He in a trap, lowest ³Pᵉ state: bounding the mean distance from the nucleus from both sides by a moment bootstrap

Electrons 1 and 2 move around a fixed nucleus of charge 2. Their distances from it are a and b, and from each other u, and ∇ acts on the coordinates of both. A harmonic trap of frequency 0.1 pulls both towards the nucleus. E is the lowest level with orbital angular momentum 1 and even parity. In atomic units
  H = −∇²/2 + V, with V = −2/a − 2/b + 1/u + a²/200 + b²/200.
Take it as known from a trial state that E ≤ −0.61274. The trial state's other means are not bounds, however. The task is to bound the mean distance from the nucleus in the exact state, without a basis set.

Use Hylleraas's coordinates s = a + b, t = a − b and u. Let p = ab, and let c = (a² + b² − u²)/(2ab) be the cosine of the angle at the nucleus. So V = 1/u − 2s/p + s²/400 + t²/400, and the configurations are |t| ≤ u ≤ s. The Cartesian coordinates x₁, y₁, x₂, y₂ are measured from the nucleus. The lowest state with angular momentum 0 about the z axis is unique and has no nodes beyond those that its symmetry forces, so it is χ times a function of s, t and u that is even in t, where χ = x₁y₂ − y₁x₂. As ∇²χ = 0, ∇²(χf) = χΔf, where Δf = ∇²f + 2∇χ·∇f/χ. Then
  |∇s|² = 2, |∇t|² = 2, |∇u|² = 2, ∇s·∇t = 0, ∇s·∇u = s(1 − c)/u, ∇t·∇u = t(1 + c)/u, Δs = 4s/p, Δt = −4t/p, Δu = 8/u.
The quantity to bound is the mean of O = s/2. In the trial state, which comes from a large variational calculation, this mean is about 2.683 (computed).

Let ψ be the lowest state, ⟨X⟩ the mean of X with weight |ψ|², and g = ∇ ln(ψ/χ). For any function f, ⟨f(H − E)⟩ = 0, which after integrating by parts reads
  ⟨f|g|²/2 + f(V − E) − Δf/4⟩ = 0.
For any vector field Y, integrating by parts gives
  ⟨Y·g + div Y/2⟩ = 0,
where div includes the weight |χ|², so that div(h∇v) = ∇h·∇v + hΔv. Here Y and ∇f must stay bounded near the charges, have no jumps, and grow at most like a power, so that no boundary term is left. The bootstrap keeps a few of these identities, forgets that they come from a wave function, and allows any probability distribution of the configuration and of g that satisfies them. The bound is the most extreme mean of any allowed distribution. An identity that this distribution already satisfies can't improve it alone. One that it violates may not either, if other distributions tie with it. To prove a bound, add the identities with multipliers, so that f and Y become sums, and κ multiplies the virial theorem, ⟨|g|²/2 − V′/2⟩ = 0, where V′ is the derivative of V with respect to a dilation, which multiplies each term by its degree in length. Completing the square in g gives
  ⟨f(V − E) − κV′/2 − Δf/4 + div Y/2 − |Y|²/(2(f + κ))⟩ ≤ 0, provided that f ≥ 0 and f + κ ≥ 0.
As f ≥ 0, this stays true with E raised to −0.61274. Call the function in these brackets U. Then if O + U ≥ C everywhere, ⟨O⟩ ≥ C, and if O − U ≤ C everywhere, ⟨O⟩ ≤ C. “Proved” means that this was verified rigorously for all configurations by Bernstein subdivision. Proved bounds are rounded outwards. Limits are for ε → 0⁺, and a vanishing probability can still add to a mean that is large there. The distributions are rounded, so they meet even the kept identities only to within about 3% of their terms.

Each round scans a list of 25 simple identities for single additions, taking each f with its matching Y. It also looks for groups, by adding all the identities up to some degree and, if they gain, dropping the least useful in turn. It sets aside additions that gain too little, are numerically doubtful, or would bring more than 8 new identities or 18 in all. Of the rest it keeps the one with the largest estimate of ln(old gap/new gap)/(n + 1), even if another has a better bound. Here n is the number of identities added, and the gap is to the trial state's mean of O. Any other additions shown are picked afterwards, and only if their bounds are worse and don't nearly tie. The tests on the distributions also come afterwards, and play no part in the choice.

First the lower bound. Start with (1) and (2):
  (1) f = 1: ⟨|g|²⟩/2 + ⟨1/u⟩ − 2⟨s/p⟩ + ⟨s²⟩/400 + ⟨t²⟩/400 − E = 0.
  (2) Y = ∇s: ⟨∇s·g⟩ + 2⟨s/p⟩ = 0.
With f = 1.6 and Y = 2∇s, ⟨O⟩ ≥ 1.61 is proved.
The allowed distribution with the smallest ⟨O⟩ is about this one (computed), which no wave function has:
  probability 1 at s = 3.25, t = 0, u = 3.25 (in line on opposite sides of the nucleus), with g = −1.25∇s

Round 1. Some of the candidate identities, tested on this distribution with E = −0.61274:
  (3) Y = ∇u: ⟨∇u·g⟩ + 4⟨1/u⟩ = 0.
    Here the left side is −2.50 + 1.23 ≈ −1.27.
  (4) Y = t∇t: ⟨t∇t·g⟩ + 1 − 2⟨t²/p⟩ = 0.
    Here the left side is 0 + 1.00 + 0 ≈ 1.00.
  (5) f = s: ⟨s|g|²⟩/2 + ⟨s/u⟩ − ⟨s/p⟩ − 2⟨s²/p⟩ + ⟨s³⟩/400 + ⟨st²⟩/400 − E⟨s⟩ = 0.
    Here the left side is 5.08 + 1.00 − 1.23 − 8.00 + 0.09 + 0 + 1.99 ≈ −1.07.
  (6) Y = s∇s: ⟨s∇s·g⟩ + 1 + 2⟨s²/p⟩ = 0.
    Here the left side is −8.13 + 1.00 + 8.00 ≈ 0.87.
  (7) The virial theorem, from ⟨[H, G]⟩ = 0 for the generator G of dilations: ⟨|g|²⟩/2 + ⟨1/u⟩/2 − ⟨s/p⟩ − ⟨s²⟩/400 − ⟨t²⟩/400 = 0.
    Here the left side is 1.56 + 0.15 − 1.23 − 0.03 + 0 ≈ 0.45.
  (8) Y = u∇s: ⟨u∇s·g⟩ + ⟨s(1 − c)/u⟩/2 + 2⟨su/p⟩ = 0.
    Here the left side is −8.13 + 1.00 + 8.00 ≈ 0.87.
Adding identities to those kept so far would give (computed):
  (3): ⟨O⟩ ≥ 1.98
  (4): no gain (meaning under about 1% of what is left to gain)
  (3), (4), (5), (6) and (7): ⟨O⟩ ≥ 2.58
  (8): ⟨O⟩ ≥ 1.75
Keep (3), (4), (5), (6) and (7). Leaving one of them out would give, for example (computed):
  (3), (4), (5) and (6) alone: ⟨O⟩ ≥ 2.20
  (3), (4), (5) and (7) alone: ⟨O⟩ ≥ 2.24
With f = 0.04 + 0.31s, Y = (1.5 + 0.5s)∇s + 0.12t∇t − 0.27∇u and κ = 2.5, ⟨O⟩ ≥ 2.574 is proved.
The allowed distribution with the smallest ⟨O⟩ is about this one (computed), which no wave function has:
  probability 0.39 at s = 5.5, t = 0, u = 4.5 (110° apart as seen from the nucleus), with g = −∇s + 0.064∇u
  probability 0.35 at s = 3.17, t = 0, u = 2.86 (129° apart as seen from the nucleus), with g = −0.876∇s + 0.077∇u
  probability 0.26 at s = 7.3, t = 4, u = 4 (in line on the same side of the nucleus), with g = −1.07∇s − 0.1∇t + 0.056∇u

Round 2. Some of the candidate identities, tested on this distribution with E = −0.61274:
  (9) Y = t²∇u: ⟨t²∇u·g⟩ + ⟨t²(5 + c)/u⟩ = 0.
    Here the left side is −0.37 + 6.24 ≈ 5.87.
  (8) as above.
    Here the left side is −7.17 + 0.63 + 6.71 ≈ 0.17.
  (10) Y = u∇u: ⟨u∇u·g⟩ + 5 = 0.
    Here the left side is −4.17 + 5.00 ≈ 0.83.
Adding identities to those kept so far would give (computed):
  (9): ⟨O⟩ ≥ 2.599
  (8): ⟨O⟩ ≥ 2.581
  (10): ⟨O⟩ ≥ 2.587
Keep (9). With f = 0.15 + 0.415s, Y = (1.71 + 0.6s)∇s + 0.136t∇t + (0.008t² − 0.36)∇u and κ = 2.6, ⟨O⟩ ≥ 2.595 is proved.
The allowed distribution with the smallest ⟨O⟩ is about this one (computed), which no wave function has:
  probability 0.6 at s = 6.43, t = 2.48, u = 4.5 (79° apart as seen from the nucleus), with g = −1.03∇s − 0.062∇t + 0.057∇u
  probability 0.4 at s = 3.3, t = 0, u = 2.6 (104° apart as seen from the nucleus), with g = −0.896∇s + 0.087∇u

Round 3. Some of the candidate identities, tested on this distribution with E = −0.61274:
  (11) Y = st∇t: ⟨st∇t·g⟩ + ⟨s⟩ − 2⟨st²/p⟩ = 0.
    Here the left side is −0.83 + 5.18 − 5.39 ≈ −1.04.
  (8) as above.
    Here the left side is −7.11 + 0.66 + 6.47 ≈ 0.02.
  (12) f = t²: ⟨t²|g|²⟩/2 − 1 + ⟨t²/u⟩ + 2⟨t²/p⟩ − 2⟨st²/p⟩ + ⟨s²t²⟩/400 + ⟨t⁴⟩/400 − E⟨t²⟩ = 0.
    Here the left side is 3.68 − 1.00 + 0.82 + 0.84 − 5.39 + 0.38 + 0.06 + 2.26 ≈ 1.65.
  (13) Y = t²∇s: ⟨t²∇s·g⟩ + 2⟨st²/p⟩ = 0.
    Here the left side is −7.36 + 5.39 ≈ −1.97.
  (14) Y = tu∇t: ⟨tu∇t·g⟩ + ⟨t²(1 + c)/u⟩/2 + ⟨u⟩ − 2⟨t²u/p⟩ = 0.
    Here the left side is −0.58 + 0.49 + 3.74 − 3.77 ≈ −0.12.
  (15) Y = s²∇u: ⟨s²∇u·g⟩ + ⟨s²(5 − c)/u⟩ = 0.
    Here the left side is −32.8 + 35.2 ≈ 2.4.
Adding identities to those kept so far would give (computed):
  (11): ⟨O⟩ ≥ 2.614
  (8): ⟨O⟩ ≥ 2.600
  (12) and (13): no gain
  (14): ⟨O⟩ ≥ 2.603
  (15): ⟨O⟩ ≥ 2.602
Keep (11). With f = 0.085 + 0.246s, Y = (1.6 + 0.43s)∇s + (0.22t − 0.014st)∇t + (0.008t² − 0.29)∇u and κ = 2.6, ⟨O⟩ ≥ 2.611 is proved.
The allowed distribution with the smallest ⟨O⟩ is about this one (computed), which no wave function has:
  probability 0.52 at s = 3.88, t = 1.18, u = 2.85 (89° apart as seen from the nucleus), with g = −0.898∇s − 0.054∇t + 0.077∇u
  probability 0.46 at s = 6.75, t = 2, u = 4.8 (85° apart as seen from the nucleus), with g = −1.04∇s − 0.058∇t + 0.059∇u
  probability 0.016 at s = 3.2, t = 1.9, u = 1.9 (in line on the same side of the nucleus), with g = −0.857∇s − 0.096∇t + 0.075∇u
  probability 0.004 at s = 11, t = 6, u = 11 (in line on opposite sides of the nucleus), with g = −1.17∇s − 0.073∇t + 0.00037∇u

Round 4. Some of the candidate identities, tested on this distribution with E = −0.61274:
  (8) as above.
    Here the left side is −7.09 + 0.65 + 6.40 ≈ −0.04.
  (10) as above.
    Here the left side is −4.45 + 5.00 ≈ 0.55.
  (16) Y = s∇u: ⟨s∇u·g⟩ + ⟨s(9 − c)/u⟩/2 = 0.
    Here the left side is −6.15 + 6.19 ≈ 0.04.
  (17) Y = u²∇s: ⟨u²∇s·g⟩ + ⟨s(1 − c)⟩ + 2⟨su²/p⟩ = 0.
    Here the left side is −29.6 + 4.9 + 24.1 ≈ −0.6.
  (18) Y = u²∇u: ⟨u²∇u·g⟩ + 6⟨u⟩ = 0.
    Here the left side is −18.9 + 22.6 ≈ 3.7.
  (13) as above.
    Here the left side is −5.35 + 4.41 ≈ −0.94.
  (19) f = u²: ⟨u²|g|²⟩/2 − 5 + ⟨u⟩ − 2⟨su²/p⟩ + ⟨s²u²⟩/400 + ⟨t²u²⟩/400 − E⟨u²⟩ = 0.
    Here the left side is 14.4 − 5.0 + 3.8 − 24.1 + 1.5 + 0.2 + 9.4 ≈ 0.2.
Adding identities to those kept so far would give (computed):
  (8), (10), (13), (16), (17) and (18): ⟨O⟩ ≥ 2.641
  (10): ⟨O⟩ ≥ 2.616
  (17) and (19): no gain
  (18): ⟨O⟩ ≥ 2.615
Keep (8), (10), (13), (16), (17) and (18). Leaving one of them out would give, for example (computed):
  (8), (10), (16), (17) and (18) alone: ⟨O⟩ ≥ 2.632
  (8), (10), (13), (16) and (17) alone: ⟨O⟩ ≥ 2.629
With f = 0.013 + 0.394s, Y = (1.7 + 0.58s − 0.07u − 0.013t² + 0.015u²)∇s + (0.19t − 0.008st)∇t + (−0.33 − 0.08s + 0.13u + 0.02t² − 0.011u²)∇u and κ = 2.7, ⟨O⟩ ≥ 2.639 is proved.

Now the upper bound. Start with (1) and (2).
With f = 10 and Y = 10∇s, ⟨O⟩ ≤ 5.5 is proved.
The allowed distribution with the largest ⟨O⟩ is about this one (computed), which no wave function has:
  probability 1 at s = 11, t = 0, u = 11 (in line on opposite sides of the nucleus), with g = −∇s
  probability 0.32ε at s = 5 + ε, t = 5, u = 5 (electron 2 at the nucleus, in line on the same side of the nucleus), with g = −∇s

Round 1. Some of the candidate identities, tested on this distribution with E = −0.61274:
  (20) f = u: ⟨u|g|²⟩/2 − 2⟨1/u⟩ + 1 − 2⟨su/p⟩ + ⟨s²u⟩/400 + ⟨t²u⟩/400 − E⟨u⟩ = 0.
    Here the left side is 11.0 − 0.2 + 1.0 − 14.4 + 3.3 + 0 + 6.7 ≈ 7.4.
  (4) as above.
    Here the left side is 0 + 1.00 − 6.40 ≈ −5.40.
  (6) as above.
    Here the left side is −22.0 + 1.0 + 14.4 ≈ −6.6.
  (7) as above.
    Here the left side is 1.00 + 0.05 − 1.00 − 0.30 + 0 ≈ −0.25.
  (3) as above.
    Here the left side is −2.00 + 0.36 ≈ −1.64.
Adding identities to those kept so far would give (computed):
  (6): no gain
  (4), (7) and (20): ⟨O⟩ ≤ 3.21
  (3): ⟨O⟩ ≤ 4.29
  (7): ⟨O⟩ ≤ 5.07
Keep (4), (7) and (20). Leaving one of them out would give, for example (computed):
  (4) and (20) alone: ⟨O⟩ ≤ 3.60
  (7) and (20) alone: ⟨O⟩ ≤ 5.07
With f = 4.75 + 0.29u, Y = 3.6∇s − 0.3t∇t and κ = −2.3, ⟨O⟩ ≤ 3.23 is proved.
The allowed distribution with the largest ⟨O⟩ is about this one (computed), which no wave function has:
  probability 0.709 at s = 4.7, t = 0, u = 4.7 (in line on opposite sides of the nucleus), with g = −0.944∇s
  probability 0.26 at s = 11.5, t = 0, u = 2.7 (27° apart as seen from the nucleus), with g = −1.11∇s
  probability 0.031 at s = 4.4, t = 3.5, u = 4.4 (in line on opposite sides of the nucleus), with g = −0.966∇s + 0.28∇t
  probability 0.079ε at s = 2 + ε, t = 2, u = 2 (electron 2 at the nucleus, in line on the same side of the nucleus), with g = −1.19∇s + 0.2∇t
  probability 0.031ε² at s = ε + ε², t = ε, u = ε (both at the nucleus, in line on the same side of the nucleus), with g = −1.47∇s

Round 2. Some of the candidate identities, tested on this distribution with E = −0.61274:
  (3) as above.
    Here the left side is −1.53 + 1.02 ≈ −0.51.
  (16) as above.
    Here the left side is −8.11 + 8.19 ≈ 0.08.
  (14) as above.
    Here the left side is 0.27 + 0 + 4.17 − 3.14 ≈ 1.30.
  (9) as above.
    Here the left side is −0.734 + 0.345 ≈ −0.389.
Adding identities to those kept so far would give (computed):
  (3) and (16): ⟨O⟩ ≤ 2.93
  (16): no gain
  (14): no gain
  (3): ⟨O⟩ ≤ 3.11
  (9): no gain
Keep (3) and (16). With f = 5.23 + 0.33u, Y = 4.1∇s − 0.33t∇t + (0.1s − 0.8)∇u and κ = −2.3, ⟨O⟩ ≤ 2.94 is proved.
The allowed distribution with the largest ⟨O⟩ is about this one (computed), which no wave function has:
  probability 0.44 at s = 5.14, t = 0.35, u = 5.14 (in line on opposite sides of the nucleus), with g = −0.886∇s + 0.025∇t + 0.062∇u
  probability 0.43 at s = 7.5, t = 0.05, u = 3.75 (60° apart as seen from the nucleus), with g = −0.984∇s + 0.004∇t + 0.012∇u
  probability 0.13 at s = 2.92, t = 2.06, u = 2.06 (in line on the same side of the nucleus), with g = −1.14∇s + 0.19∇t + 0.14∇u
  probability 0.00015ε at s = 200 + ε, t = 200, u = 200 (electron 2 at the nucleus, in line on the same side of the nucleus), with g = −0.059∇s + 0.957∇t − 0.28∇u

Round 3. Some of the candidate identities, tested on this distribution with E = −0.61274:
  (14) as above.
    Here the left side is 0.4 + 0.3 + 4.1 − 26.2 ≈ −21.4.
  (5) as above.
    Here the left side is 5.16 + 1.48 − 0.93 − 9.17 + 0.61 + 0.005 + 3.59 ≈ 0.75.
  (6) as above.
    Here the left side is −10.9 + 1.0 + 9.2 ≈ −0.7.
  (12) as above.
    Here the left side is 0.8 − 1.0 + 0.3 + 1.2 − 27.1 + 0.02 + 0.006 + 0.4 ≈ −25.4.
  (13) as above.
    Here the left side is −1.3 + 27.1 ≈ 25.8.
  (21) f = s²: ⟨s²|g|²⟩/2 − 1 + ⟨s²/u⟩ − 2⟨s²/p⟩ − 2⟨s³/p⟩ + ⟨s⁴⟩/400 + ⟨s²t²⟩/400 − E⟨s²⟩ = 0.
    Here the left side is 32.6 − 1.0 + 9.2 − 9.2 − 74.0 + 4.2 + 0.02 + 22.6 ≈ −15.6.
  (22) Y = s²∇s: ⟨s²∇s·g⟩ + 2⟨s⟩ + 2⟨s³/p⟩ = 0.
    Here the left side is −69.0 + 11.7 + 74.0 ≈ 16.7.
  (10) as above.
    Here the left side is −5.10 + 5.00 ≈ −0.10.
  (9) as above.
    Here the left side is 0.27 + 1.65 ≈ 1.92.
Adding identities to those kept so far would give (computed):
  (14): no gain
  (5), (6), (12), (13), (14), (21) and (22): ⟨O⟩ ≤ 2.733
  (10): no gain
  (6): ⟨O⟩ ≤ 2.910
  (9): ⟨O⟩ ≤ 2.922
Keep (5), (6), (12), (13), (14), (21) and (22). Leaving one of them out would give, for example (computed):
  (5), (6), (12), (13), (14) and (22) alone: ⟨O⟩ ≤ 2.761
  (5), (6), (12), (13), (14) and (21) alone: ⟨O⟩ ≤ 2.808
With f = 4.988 − 1.1s + 0.072u + 0.13s² + 0.18t², Y = (3.47 − 1.2s + 0.14s² + 0.19t²)∇s + (0.008tu − 0.083t)∇t + (0.01s − 0.26)∇u and κ = −2, ⟨O⟩ ≤ 2.735 is proved.
The allowed distribution with the largest ⟨O⟩ is about this one (computed), which no wave function has:
  probability 0.275 at s = 6.35, t = 3.03, u = 5.46 (109° apart as seen from the nucleus), with g = −0.984∇s + 0.036∇t + 0.06∇u
  probability 0.25 at s = 3.7, t = 1.6, u = 2.9 (93° apart as seen from the nucleus), with g = −1.05∇s + 0.07∇t + 0.16∇u
  probability 0.24 at s = 7.7, t = 0, u = 4.9 (79° apart as seen from the nucleus), with g = −0.981∇s + 0.071∇u
  probability 0.23 at s = 4.07, t = 0, u = 2.64 (81° apart as seen from the nucleus), with g = −1.06∇s + 0.26∇u
  probability 0.005 at s = 3.1, t = 2.3, u = 2.3 (in line on the same side of the nucleus), with g = −1.08∇s + 0.076∇t + 0.12∇u
  probability 0.0044ε at s = 1.6 + ε, t = 1.6, u = 1.6 (electron 2 at the nucleus, in line on the same side of the nucleus), with g = −1.12∇s + 0.053∇t + 0.11∇u

Round 4. Some of the candidate identities, tested on this distribution with E = −0.61274:
  (23) Y = su∇s: ⟨su∇s·g⟩ + ⟨s²(1 − c)/u⟩/2 + ⟨u⟩ + 2⟨s²u/p⟩ = 0.
    Here the left side is −44.4 + 3.7 + 4.0 + 37.2 ≈ 0.5.
  (8) as above.
    Here the left side is −7.49 + 0.68 + 6.89 ≈ 0.08.
  (10) as above.
    Here the left side is −4.65 + 5.00 ≈ 0.35.
Adding identities to those kept so far would give (computed):
  (23): ⟨O⟩ ≤ 2.729
  (8): ⟨O⟩ ≤ 2.724
  (10): ⟨O⟩ ≤ 2.729
Keep (8). With f = 4.619 − 1.02s + 0.251u + 0.116s² + 0.173t², Y = (3.15 − 1.2s + 0.25u + 0.13s² + 0.18t²)∇s + (0.016tu − 0.123t)∇t + (−0.03 − 0.026s)∇u and κ = −1.93, ⟨O⟩ ≤ 2.727 is proved.

Together, 2.639 ≤ ⟨O⟩ ≤ 2.727.